Ground-space overlaps and the gap of a spin-1 chain with a polarized valence bond

On an infinite chain with the spin-1 states |+⟩, |0⟩, |−⟩, Ω has amplitudes ⋯A(s₁)A(s₂)⋯, where
A(+) = [[0,3], [0,0]]
A(0) = [[1,0], [0,−4]]
A(−) = [[0,0], [−1,0]]
In H = Σhᵢ, each h projects 2 adjacent sites on the kernel of their density matrix in Ω. Bound the bulk gap Δ.

All bounds are rounded outwards (lower ones down, upper ones up). Percentages come from the printed bounds.

The entries of A(s₁)A(s₂) give the 2-site states that occur in Ω:
(1,1): −3|+−⟩ + |00⟩
(1,2): −12|+0⟩ + 3|0+⟩
(2,1): 4|0−⟩ − |−0⟩
(2,2): 16|00⟩ − 3|−+⟩
They span 4 of 9 dimensions. Products of length 2 span all 2×2 matrices and 3 sites have exactly 4 zero-energy states. So on any longer stretch those differ only by their end indices, and Ω is the infinite chain's only one.

Lower bounds. Let εₘ be the least nonzero level of m consecutive terms with open ends. Terms more than 1 apart commute, so their products are ≥ 0, and ‖h‖ ≤ 1. Squaring the block and adding its translates, as Knabe did, then gives Δ ≥ (mεₘ − 1)/(m − 1). A semidefinite program also finds a γ for which H² − γH splits into positive m-term pieces and positive distant products, so Δ ≥ γ.
m | largest matrix | εₘ ≥ | Knabe | unknowns in the program | γ | seconds
2 | 7 | 13/17 | 9/17 | 5 | 0.52947 | 0.02
3 | 19 | 0.6713 | 0.506 | 59 | 0.5412 | 0.07
4 | 51 | 0.6263 | 0.501 | 525 | 0.54219 | 0.2
5 | 141 | 0.6013 | 0.501 | – | not run | 0.03
6 | 393 | 0.5860 | 0.5032 | – | not run | 0.3

The transfer map E(X) = ΣA(s)XA(s)ᵀ is [[1,9], [1,16]] on X₁₁,X₂₂ and −4 on X₁₂ (likewise transposed). From (x + 4)²(x² − 17x + 7) = 0 its top eigenvalue is λ = (17 + 3√29)/2, with left eigenvector L = diag(1, 15.58) and right R = diag(1, 1.731). The next in modulus is −4, so the correlation length is 0.703.

Inner products of n-site ground states are entries of Eⁿ, here block by block:
E²: [[10,153], [17,265]]; 16
E³: [[163,2538], [282,4393]]; −64
E⁴: [[2701,42075], [4675,72826]]; 256
They fix δ = ‖G_XY G_YZ − G_XYZ‖, where G projects on the zero-energy states of adjacent stretches X, Y, Z. Following Fannes, Nachtergaele and Werner, cover the chain by blocks XY of m terms, s = |X| = |Z| sites apart. Each is at least εₘ(1 − G), and those projectors add up to an operator with gap at least 1 − 2δ. Averaging over the s placements gives Δ ≥ (s/m)εₘ(1 − 2δ):
2+1+2 sites: δ ≤ 0.242, Δ ≥ (2/2)·13/17·0.516 ≥ 0.394
2+2+2 sites: δ ≤ 0.0582, Δ ≥ (2/3)·0.6713·0.8836 ≥ 0.395
3+2+3 sites: δ ≤ 0.0583, Δ ≥ (3/4)·0.6263·0.8834 ≥ 0.414
3+3+3 sites: δ ≤ 0.0141, Δ ≥ (3/5)·0.6013·0.9718 ≥ 0.350
4+3+4 sites: δ ≤ 0.0141, Δ ≥ (4/6)·0.5860·0.9718 ≥ 0.379
Nachtergaele's martingale method instead sorts an excitation by the leftmost site Z at which it leaves the ground space. If YZ has n sites and m terms, X is infinite and δ√n < 1, then Δ ≥ εₘ(1 − δ√n)²/m:
∞+2+1 sites: δ ≤ 0.0575, δ√3 ≤ 0.1, Δ ≥ 13/17·0.9²/2 ≥ 0.309
∞+3+1 sites: δ ≤ 0.0139, δ√4 ≤ 0.028, Δ ≥ 0.6713·0.972²/3 ≥ 0.211
∞+4+1 sites: δ ≤ 0.00335, δ√5 ≤ 0.008, Δ ≥ 0.6263·0.992²/4 ≥ 0.154
∞+5+1 sites: δ ≤ 0.000808, δ√6 ≤ 0.002, Δ ≥ 0.6013·0.998²/5 ≥ 0.119
∞+6+1 sites: δ ≤ 0.000195, δ√7 ≤ 0.001, Δ ≥ 0.5860·0.999²/6 ≥ 0.0974

One site has density matrix [[0.0336,0,0], [0,0.9328,0], [0,0,0.0336]]. A single mode Σₓe^(ikx)(Oₓ − ⟨O⟩)Ω is orthogonal to Ω, so Δ is at most its energy f/S, where f and S are the Fourier sums over all x of ⟨O₀†HOₓ⟩ and of the connected Cₓ = ⟨O₀†Oₓ⟩. Cₓ and S come from unrounded values. Leaving out each O that repeats a bound:
O | ⟨O⟩ | C₀, C₁, C₂ | f | k | S | Δ ≤
Sᶻ | 0 | 0.0672, −0.0327, −0.000834 | 0.0684 − 0.0684 cos k | π/3 | 0.0353 | 0.969
|+⟩⟨+| | 0.0336 | 0.0325, −0.00113, −0.0000288 | 0.0342 − 0.00382 cos k | 0 | 0.0302 | 1.01
|+⟩⟨0| | 0 | 0.933, −0.00811, 0.00196 | 0.935 + 0.406 cos k | π | 0.954 | 0.555
|+⟩⟨−| | 0 | 0.0336, 0, 0 | 0.0634 − 0.00382 cos k | 0 | 0.0336 | 1.78
|0⟩⟨+| | 0 | 0.0336, −0.00811, 0.00196 | 0.0310 − 0.000549 cos k | π | 0.0550 | 0.574
Optimizing a plane wave of one tensor that replaces the A's on 1, 2, 3, 4, 5 sites (8, 24, 72, 216, 648 parameters, 2 s) gives Δ ≤ 0.54303, 0.54236, 0.54234, 0.54234, 0.54234 at k = π.

So 0.54219 ≤ Δ ≤ 0.54234, a width of 0.028% of the upper bound. Overlapping blocks reach 76% of the upper bound, and the martingale method 57%.